CO¹³⁺ at a bond length of 0.4, lowest π state: a short moment bootstrap, with its complete proof

An electron moves around two fixed nuclei on the z axis: A, of charge 8, at z = −0.2, and B, of charge 6, at z = 0.2. Its distances are a from A and b from B. E is the lowest level with angular momentum 1 about the z axis. In atomic units, without the constant Coulomb energy between A and B,
  H = −∇²/2 + V, with V = −8/a − 6/b.
A large variational calculation gives a computed E, which guides the searches but is not used in the proofs. The task is to bound E from both sides without a basis set, by a proof that can be checked by hand.

The configurations are |a − b| ≤ 0.4 ≤ a + b. Let c = (a² + b² − 0.16)/(2ab), the cosine of the angle between the directions to A and B. The lowest state is unique and has no nodes beyond those that its symmetry forces, so it is χ times a function of a and b, where χ = x + iy. As ∇²χ = 0, ∇²(χf) = χΔf, where Δf = ∇²f + 2∇χ·∇f/χ. Then
  |∇a|² = 1, |∇b|² = 1, ∇a·∇b = c, Δa = 4/a, Δb = 4/b.

Let ψ be the lowest state, ⟨X⟩ the mean of X with weight |ψ|², and g = ∇ ln(ψ/χ). For any function f, ⟨f(H − E)⟩ = 0, which after integrating by parts reads
  ⟨f|g|²/2 + f(V − E) − Δf/4⟩ = 0.
For any vector field Y, integrating by parts gives
  ⟨Y·g + div Y/2⟩ = 0,
where div includes the weight |χ|², so that div(h∇v) = ∇h·∇v + hΔv. Here Y and ∇f must stay bounded near the charges, have no jumps, and grow at most like a power, so that no boundary term is left. The bootstrap keeps a few of these identities, forgets that they come from a wave function, and allows any probability distribution of the configuration and of g that satisfies them. The bound is the lowest energy of any allowed distribution. An identity that this distribution already satisfies can't improve it alone. One that it violates may not either, if other distributions tie with it. To prove a bound, add the identities with multipliers, so that f and Y become sums. Completing the square in g gives
  ⟨f(V − E) − Δf/4 + div Y/2 − |Y|²/(2f)⟩ ≤ 0, provided that f ≥ 0.
So if the function in these brackets is nowhere negative with E₀ in place of E, then (E − E₀)⟨f⟩ ≥ 0, and E ≥ E₀. “Proved” means that this was verified rigorously for all configurations by Bernstein subdivision. Proved bounds are rounded outwards, the window comes from the printed bounds, and its percentage is rounded up. Limits are for ε → 0⁺, and a vanishing probability can still add to a mean that is large there. The distributions are rounded, so they meet even the kept identities only to within about 3% of their terms.

Each round scans a list of 18 simple identities for single additions, taking each f with its matching Y. It also looks for groups, by adding all the identities up to some degree and, if they gain, dropping the least useful in turn. It sets aside additions that gain too little, are numerically doubtful, or would bring more than 6 new identities or 10 in all. Of the rest it keeps the one with the largest estimate of ln(old gap/new gap)/(n + 1), even if another has a better bound. Here n is the number of identities added, and the gap is to the computed E. Any other additions shown are picked afterwards, and only if their bounds are worse and don't nearly tie. The tests on the distributions also come afterwards, and play no part in the choice.

Start with (1), (2) and (3):
  (1) f = 1: ⟨|g|²⟩/2 − 8⟨1/a⟩ − 6⟨1/b⟩ − E = 0.
  (2) Y = ∇a: ⟨∇a·g⟩ + 2⟨1/a⟩ = 0.
  (3) Y = ∇b: ⟨∇b·g⟩ + 2⟨1/b⟩ = 0.
With f = 1 and Y = 4∇a + 3∇b, E ≥ −24.5 is proved.
The allowed distribution with the lowest energy is about this one (computed), which no wave function has:
  probability 1 at a = 0.5, b = 0.9 (on the axis, on the side of A), with g = −4∇a − 3∇b
  probability 2.4ε at a = 0.4 + ε, b = ε (at B), with g = −4∇a − 3∇b
  probability 1.5ε at a = ε, b = 0.4 + ε (at A), with g = −4∇a − 3∇b

Round 1. Some of the candidate identities, tested on this distribution with E = −24.5:
  (4) f = a²: ⟨a²|g|²⟩/2 − 5/2 − 6⟨a²/b⟩ − 8⟨a⟩ − E⟨a²⟩ = 0.
    Here the left side is 6.13 − 2.50 − 3.97 − 4.00 + 6.13 ≈ 1.79.
  (5) Y = a²∇a: ⟨a²∇a·g⟩ + 3⟨a⟩ = 0.
    Here the left side is −1.75 + 1.50 ≈ −0.25.
  (6) Y = a²∇b: ⟨a²∇b·g⟩ + 2⟨a²/b⟩ + ⟨ac⟩ = 0.
    Here the left side is −1.75 + 1.32 + 0.50 ≈ 0.07.
  (7) f = a: ⟨a|g|²⟩/2 − ⟨1/a⟩ − 8 − 6⟨a/b⟩ − E⟨a⟩ = 0.
    Here the left side is 12.3 − 3.5 − 8.0 − 9.1 + 12.3 ≈ 4.0.
  (8) Y = a∇a: ⟨a∇a·g⟩ + 5/2 = 0.
    Here the left side is −3.50 + 2.50 ≈ −1.00.
  (9) Y = a∇b: ⟨a∇b·g⟩ + 2⟨a/b⟩ + ⟨c⟩/2 = 0.
    Here the left side is −3.50 + 3.03 + 0.50 ≈ 0.03.
  (10) f = ab: ⟨ab|g|²⟩/2 − ⟨a/b⟩ − ⟨b/a⟩ − 6⟨a⟩ − 8⟨b⟩ − ⟨c⟩/2 − E⟨ab⟩ = 0.
    Here the left side is 11.0 − 1.5 − 2.4 − 3.0 − 7.2 − 0.5 + 11.0 ≈ 7.4.
  (11) Y = ab∇a: ⟨ab∇a·g⟩ + 5⟨b⟩/2 + ⟨ac⟩/2 = 0.
    Here the left side is −3.15 + 2.25 + 0.25 ≈ −0.65.
  (12) Y = ab∇b: ⟨ab∇b·g⟩ + 5⟨a⟩/2 + ⟨bc⟩/2 = 0.
    Here the left side is −3.15 + 1.25 + 0.45 ≈ −1.45.
  (13) f = b: ⟨b|g|²⟩/2 − ⟨1/b⟩ − 6 − 8⟨b/a⟩ − E⟨b⟩ = 0.
    Here the left side is 22.1 − 3.5 − 6.0 − 19.2 + 22.1 ≈ 15.5.
  (14) Y = b∇a: ⟨b∇a·g⟩ + 2⟨b/a⟩ + ⟨c⟩/2 = 0.
    Here the left side is −6.30 + 4.80 + 0.50 ≈ −1.00.
  (15) Y = b∇b: ⟨b∇b·g⟩ + 5/2 = 0.
    Here the left side is −6.30 + 2.50 ≈ −3.80.
Adding identities to those kept so far would give (computed):
  (4), (5) and (6): E ≥ −22.9
  (7), (8) and (9): E ≥ −22.6
  (10), (11) and (12): no gain (meaning under about 1% of what is left to gain)
  (8), (13) and (14): E ≥ −20.0
  (13), (14) and (15): E ≥ −22.5
Keep (8), (13) and (14). Leaving one of them out would give, for example (computed):
  (13) and (14) alone: E ≥ −22.6
  (8) and (13) alone: no gain
With none left out, the optimum is near f = 1 + 2.17b and Y = (1.2 − 2.46a + 15.7b)∇a + 5.48∇b.
The search goes on, and adds identities in two more rounds. A short proof is then sought for each round in turn, from the last back, and this is the latest round that gives one. The best bound proved along the way, by Bernstein subdivision, is E ≥ −19.537, with f = 1 + 0.595b + 0.07b² and Y = (2.713 − 1.87a + 5.5b + 0.8b²)∇a + (2.833 + 1.5a − 1.2b²)∇b.

No short proof is found for E₀ = −20.1 or −20.2, so settle for E₀ = −20.5. Try larger and larger scales for the multipliers, rounding them to whole numbers one at a time and optimizing the rest again. The shortest proof found has f = 4 + 9b and Y = (5 − 10a + 64b)∇a + 23∇b. Then
  Δf = 36/b
  div Y = 20/a + 92/b − 50 + 256b/a + 64c
  |Y|² = (5 − 10a + 64b)² + 529 + 46c(5 − 10a + 64b)
  U = f(V − E₀) − Δf/4 + div Y/2 = −22/a + 13/b + 3 + 56b/a + 184.5b + 32c
No term of f is negative, so it remains to show that 2fU ≥ |Y|². Multiply by D = 25ab, which is positive:
  2DU = −128 + 650a − 1100b + 800a² + 150ab + 3600b² + 9225ab²
  D|Y|² = −460 + 920a − 5888b + 2875a² + 13850ab + 2875b² − 5750a³ + 34300a²b + 10250ab² + 36800b³ + 2500a³b − 32000a²b² + 102400ab³
  N = D(2fU − |Y|²) = −52 + 1680a + 336b + 325a² − 7400ab + 1625b² + 5750a³ − 27100a²b + 28000ab² − 4400b³ − 2500a³b + 32000a²b² − 19375ab³
Put a = 2v/5 + w and b = 2/5 − 2v/5 + w, with 0 ≤ v ≤ 1 and w ≥ 0. Then
  N = 60.8 + 974.4v + 1484w − 2360v² − 1392vw − 3350w² + 985.6v³ − 352v²w + 8480vw² + 3600w³ + 1379.2v⁴ − 2160v³w − 10240v²w² + 13500vw³ + 10125w⁴
Rounding each coefficient down gives N ≥ 0.2Q, where
  Q = 304 + 4870v + 7400w − 11800v² − 7000vw − 16750w² + 4925v³ − 1760v²w + 42400vw² + 18000w³ + 6850v⁴ − 10800v³w − 51500v²w² + 67500vw³ + 50500w⁴
    Its terms come closest to cancelling near v = 0.9, w = 0.28, so try simple squares, including some that are small there, and choose among them by linear programming:
    = 5v(3w − v)²(47 + 1400w) + 3000v(3w − v²)² + 30(1 + 10v)(3 − 4v)² + 50(1 − 4w)²(6v + 52w + 59w²) + 10(1 − v)(470w + 12v² + 25vw + 93w² + 967vw² + 40v⁴ + 34v²w²) + 5(1 + 520v + 20w + 10vw + 34w² + 17vw²)(1 − v)²(1 − v²) + 29 + 1255v⁴ + 4500vw³ + 3300w⁴ + 50v⁵w + 85v⁵w²
In the final forms, every term is a product of squares and of factors that are nonnegative in the allowed ranges, so N ≥ 0 everywhere, and E ≥ −20.5.

For an upper bound, try ψ = χP exp(−S), with S = α(a + b) and P a polynomial. With the parameters optimized (computed), a constant polynomial gives −19.29.
For one more term in it, 13 candidates are tried. The best, and a few of those that do clearly worse, would give:
  a²: −19.32
  a³: −19.30
  b²: −19.39
  b⁴: −19.29
  (a − b)⁴: −19.31
Keep b².

Take S = 7(a + b)/2 and P = 1 + 2b². By the variational principle E ≤ ⟨WP² + |∇P|²/2⟩/⟨P²⟩, where ⟨X⟩ is now the mean of X with weight |χ|² exp(−2S). Here
  W = V + ΔS/2 − |∇S|²/2 = −1/a + 1/b − 49(1 + c)/4
  P² = 1 + 4b² + 4b⁴
  |∇P|²/2 = 8b²
Put a = 0.2(λ + μ) and b = 0.2(λ − μ). The volume element times |χ|² is proportional to (1 − μ²)(λ² − 1)(λ² − μ²), with μ from −1 to 1 and λ from 1 to ∞. Every integrand is then a polynomial times exp(−kλ), and the integrals Aₙ of λⁿ exp(−kλ) obey Aₙ = A₀ + nAₙ₋₁/k. This gives ⟨1/a⟩ ≈ 2.672, ⟨1/b⟩ ≈ 2.672, ⟨b²/a⟩ ≈ 0.5282, ⟨b⟩ ≈ 0.4427, ⟨c⟩ ≈ 0.5271, ⟨b²⟩ ≈ 0.2250, ⟨b⁴/a⟩ ≈ 0.1614, ⟨b³⟩ ≈ 0.1288, ⟨b²c⟩ ≈ 0.1545, ⟨b⁴⟩ ≈ 0.08201 and ⟨b⁴c⟩ ≈ 0.06518.
With the exact means, ⟨P²⟩ ≈ 2.2278 and ⟨WP² + |∇P|²/2⟩ ≈ −43.184, which proves E ≤ −19.38.

Together, −20.5 ≤ E ≤ −19.38, a window of 1.12. The continuum for this symmetry starts at 0, so the state is bound, and the window is at most 5.8% of its binding energy.